Rotational levels of ⁹Be²⁷Al⁻ up to J = 80

For the ³Σ⁻ state of ⁹Be²⁷Al⁻, with electron spin ignored, let ρ = r/(2.321 Å) > 0 be the scaled bond length and z = 1 − 1/ρ. At rotational quantum number J, in cm⁻¹,

H_J = 0.4632(−d²/dρ² + J(J + 1)/ρ²) + V, V = 110100z² − 109000z³ − 205000z⁴ − 96000z⁵ + 1400000z⁶.

The constant B = 0.4632 belongs to the reduced mass 6.7557 u. V was fitted to CCSD(T)/def2-TZVPPD energies from 1.96 to 3.01 Å (rms error 3 cm⁻¹ about its unrounded minimum) and made to keep a single well outside that range; the rounded numbers define H_J.

Bound the lowest eigenvalue E(J) for J ≤ 80, and the rotational constant B₀ = 0.4632⟨1/ρ²⟩ of the J = 0 state. All claims are about this model, not about experiment.

Bounds, including the coefficients of linear ones, the range of B₀'s percentage change and any figure marked "at least", are rounded outwards (lower ones down, upper ones up). Gaps and percentages come from the printed numbers.

By Sturm's theorem V ≥ 63000z² for all z < 1. The right side is Kratzer's potential, 63000/ρ² − 126000/ρ + 63000. Its 1/ρ² term joins the centrifugal one, leaving a Coulomb problem at any J. With g = 63000/0.4632 = 136010.363 and n = ½ + √(g + (J + ½)²),

E(J) ≥ 63000·(1 − g/n²).

At J = 0, n = 369.296167 and E ≥ 170.5; at J = 80, n = 377.979288 and E ≥ 3024.1. The curve 61700(z + 0.004)² − 3, also under V and with its own g = 133203.800, gives a lower bound β on the next level when n is raised by 1.

Trial functions ρ^p exp(−bρ) have rational moments. For J = 0 take p = 484.75 and b = 483, so that (969.5 − k)⟨zᵏ⁺¹⟩ = (3.5 − 2k)⟨zᵏ⟩ + k⟨zᵏ⁻¹⟩ and ⟨z⟩ = 0.00361, ⟨z²⟩ = 0.00103812, ⟨z³⟩ = 6.93×10⁻⁶, ⟨z⁴⟩ = 3.20×10⁻⁶, ⟨z⁵⟩ = 1.38×10⁻⁸ and ⟨z⁶⟩ = 1.65×10⁻⁸. The kinetic energy is 0.4632·483²/968.5 = 111.574 and ⟨V⟩ = 114.297 − 0.755 − 0.657 − 0.001 + 0.023. The sum ε, rounded up below, is an upper bound, and with the variance σ² Temple's lower bound is ε − σ²/(β − ε).

J | Kratzer's bound | p | b | ε | σ² | β | Temple's bound
0 | 170.5 | 484.75 | 483 | 224.49 | 78.7 | 505.2 | 224.20
20 | 363.7 | 482.6 | 480 | 417.48 | 82.6 | 698.3 | 417.18
40 | 918.1 | 481.1 | 476 | 974.15 | 84.7 | 1252.4 | 973.84
60 | 1814.8 | 476.2 | 467 | 1882.96 | 92.5 | 2148.2 | 1882.60
80 | 3024.1 | 468.9 | 454 | 3124.69 | 103 | 3355.5 | 3124.24

At J = 80 the gap between the bounds, relative to the rotational energy 2900, is 3.5% with Kratzer's curve (200 ms) and 0.016% with Temple's (60 ms, given β). Mixing in the powers ρ^(p−2) to ρ^(p+2) gives [3124.60260, 3124.60313], or 1.8×10⁻⁵% (3 ms, given β, p and b), and with ρ^(p−4) to ρ^(p+4) the gap is 3.4×10⁻⁸% (7 ms). Those nine functions give 224.420996 ≤ E(0) ≤ 224.420997, 417.416307 ≤ E(20) ≤ 417.416308, 974.083820 ≤ E(40) ≤ 974.083821, 1882.881861 ≤ E(60) ≤ 1882.881863 and 3124.603066 ≤ E(80) ≤ 3124.603067.

H_J is linear in λ = J(J + 1), so E is a minimum of linear functions and concave in λ. It lies above the chord from λ = 0 to 6480, and below the line given by the J = 0 trial function, whose ⟨1/ρ²⟩ is 966²/(969.5·968.5). For all 81 values of J at once,

224.42 + 0.447558λ ≤ E(J) ≤ 224.49 + 0.460337λ.

At J = 40 (λ = 1640) this reads 958.41512 ≤ E ≤ 979.44268. The chord loses 16 there, against 56 for Kratzer's curve.

B₀ is the slope at λ = 0, so it lies between the slopes of the chords on either side. The operator is just as well defined for the unphysical λ = ±¼. Thirteen functions give E ≥ 224.30591137 at λ = −¼, E ≤ 224.42099625 at 0 and E ≥ 224.53608087 at ¼, so 0.4603384 ≤ B₀ ≤ 0.4603396. Zero-point motion thus changes the rotational constant of ⁹Be²⁷Al⁻ by −0.6178% to −0.6175%. Dunham's first-order estimate, with ω = 2√(0.4632·110100) and a₁ = −109000/110100 − 2, is B + 3B²(1 + a₁)/ω = 0.4603640, too high by at least 2.4×10⁻⁵.

Concavity also makes the rigid rotor E(0) + B₀λ an upper bound. Its certified excess, beside the usual centrifugal estimate (0.4632²/110100)λ², is:

J | excess | estimate
20 | [0.34681, 0.34733] | 0.34375
40 | [5.2921, 5.2942] | 5.2413
60 | [26.3776, 26.3821] | 26.104
80 | [82.8107, 82.8186] | 81.828

At J = 80 the estimate is too low by at least 0.98.

Gaps and ratios use the printed bounds unless stated. Intermediate decimals and uncertified values are each rounded from full precision.